Quantum Max Cut on a graph with 14 vertices and 28 edges, with weights

On 14 qubits, hᵢⱼ = (1 − SWAPᵢⱼ)/2 projects on a singlet. Bound the top eigenvalue λ of Σ w hᵢⱼ over the 28 edges:
w = 3 on 1–3, 5–6, 8–12, 10–14
w = 2 on 1–13, 5–13, 12–13, 13–14
w = 1 on the path 1–2–…–5, the path 6–7–…–12, 2–6, 2–8, 3–7, 3–11, 4–6, 4–10, 6–9, 7–10, 8–11, 9–14

Bounds are rounded outwards (lower ones down, upper ones up). Percentages come from the printed bounds, and the share of λ that the matching achieves is rounded down.

Any state's score bounds λ from below. A maximum cut, {1,2,4,5,7,9,11,12,14} | {3,6,8,10,13}, misses 1–2, 4–5, 9–14, 11–12, and scores 36/2 as a product state. Singlets on the matching 1–3, 5–6, 8–12, 10–14 leave 1/4 on the other edges, and score 12 + 28/4 = 19.

From above, a star of d edges has Σh ≤ (d+1)/2, so the positive parts of 2⟨h⟩ − 1 form a fractional matching. Its dual, yᵢ + yⱼ ≥ w with y = 2 on {1,5,12,14} and 1 on {3,6,8,10} (0 elsewhere), gives λ ≤ (40 + 12)/2 = 26.

Squares of Hermitian operators are nonnegative, and expand by h² = h and {hᵢⱼ, hᵢₖ} = (hᵢⱼ + hᵢₖ − hⱼₖ)/2. Images are under the 8 symmetries generated by (4 11)(5 12)(6 8) and (1 5)(2 4)(3 6)(8 10)(9 11)(12 14).
  (7 − 5h₁,₃ − 2(h₃,₄ + h₃,₇ + h₃,₁₁))² = 49 − 30h₁,₃ − 15(h₃,₄ + h₃,₇ + h₃,₁₁) − 5(h₁,₄ + h₁,₇ + h₁,₁₁) − 2(h₄,₇ + h₄,₁₁ + h₇,₁₁), weight 2, 4 images
  (5 − 2(h₁,₁₃ + h₅,₁₃ + h₁₂,₁₃ + h₁₃,₁₄))² = 25 − 10(h₁,₁₃ + h₅,₁₃ + h₁₂,₁₃ + h₁₃,₁₄) − 2(h₁,₅ + h₁,₁₂ + h₁,₁₄ + h₅,₁₂ + h₅,₁₄ + h₁₂,₁₄), weight 6
  (3 − 2(h₁,₂ + h₁,₃ + h₂,₃))² = 9 − 6(h₁,₂ + h₁,₃ + h₂,₃), weight 5, 4 images
The weighted sum is ≥ 0, with constant 4×2×49 + 6×25 + 4×5×9 = 722. Dropping non-edges, each coefficient of −h should reach 30w:
  1–2, 4–5, 9–14, 11–12: 5×6 = 30
  1–3, 5–6, 8–12, 10–14: 2×30 + 5×6 = 90
  1–13, 5–13, 12–13, 13–14: 6×10 = 60
  2–3, 4–6, 8–11, 9–10: 5×6 = 30
  8 edges like 2–6: 2×15 = 30
  3–7, 6–7, 7–8, 7–10: 2×15 = 30
So λ ≤ 722/30 < 24.0667.

Diagonalization certifies 22.4647 ≤ λ ≤ 22.4648. Measured from the lower end, the stars are 16% off and these squares 7.1%. At level k of a hierarchy, a semidefinite program finds the best sum of squares of degree-k polynomials in Paulis or swaps:
  Pauli level 1 (22 moments): λ ≤ 34.0001, 51% off
  swap level 1 (493 moments, 0.2 s): λ ≤ 22.8087, 1.5% off
  Pauli level 2 (493 moments, 0.5 s): λ ≤ 22.5966, 0.59% off

Uncertified ⟨h⟩ at swap level 1 (in brackets, the top eigenstate), for one edge of each symmetry class: 0.21 (0.08) on 1–2, 0.81 (0.81) on 1–3, 0.58 (0.57) on 1–13, 0.40 (0.46) on 2–3, 0.50 (0.50) on 2–6, 0.50 (0.50) on 3–7.

Total spin 7 scores 0. For each lower total spin S, the top eigenvalue, and its bound from swap level 1 with ⟨hS²⟩ = S(S+1)⟨h⟩ imposed:
  S = 6, irrep [13,1], dimension 14 − 1 = 13: x/2 ≈ 6.032, where x⁴ − 29x³ + 291x² − 1185x + 1680 = 0; bound 6.054
  S = 5, irrep [12,2], dimension 91 − 14 = 77: 11.205; bound 11.685
  S = 4, irrep [11,3], dimension 364 − 91 = 273: 15.898; bound 16.632
  S = 3, irrep [10,4], dimension 1001 − 364 = 637: 20.182; bound 20.460
  S = 2, irrep [9,5], dimension 2002 − 1001 = 1001: 22.465; bound 22.738
  S = 1, irrep [8,6], dimension 3003 − 2002 = 1001: 22.092; bound 22.688
  S = 0, irrep [7,7], dimension 3432 − 3003 = 429: 21.759; bound 22.231
Only S = 1 and 2 have bounds reaching λ.

By the printed squares alone, the matching achieves 19/24.0667 ≥ 78.9% of λ.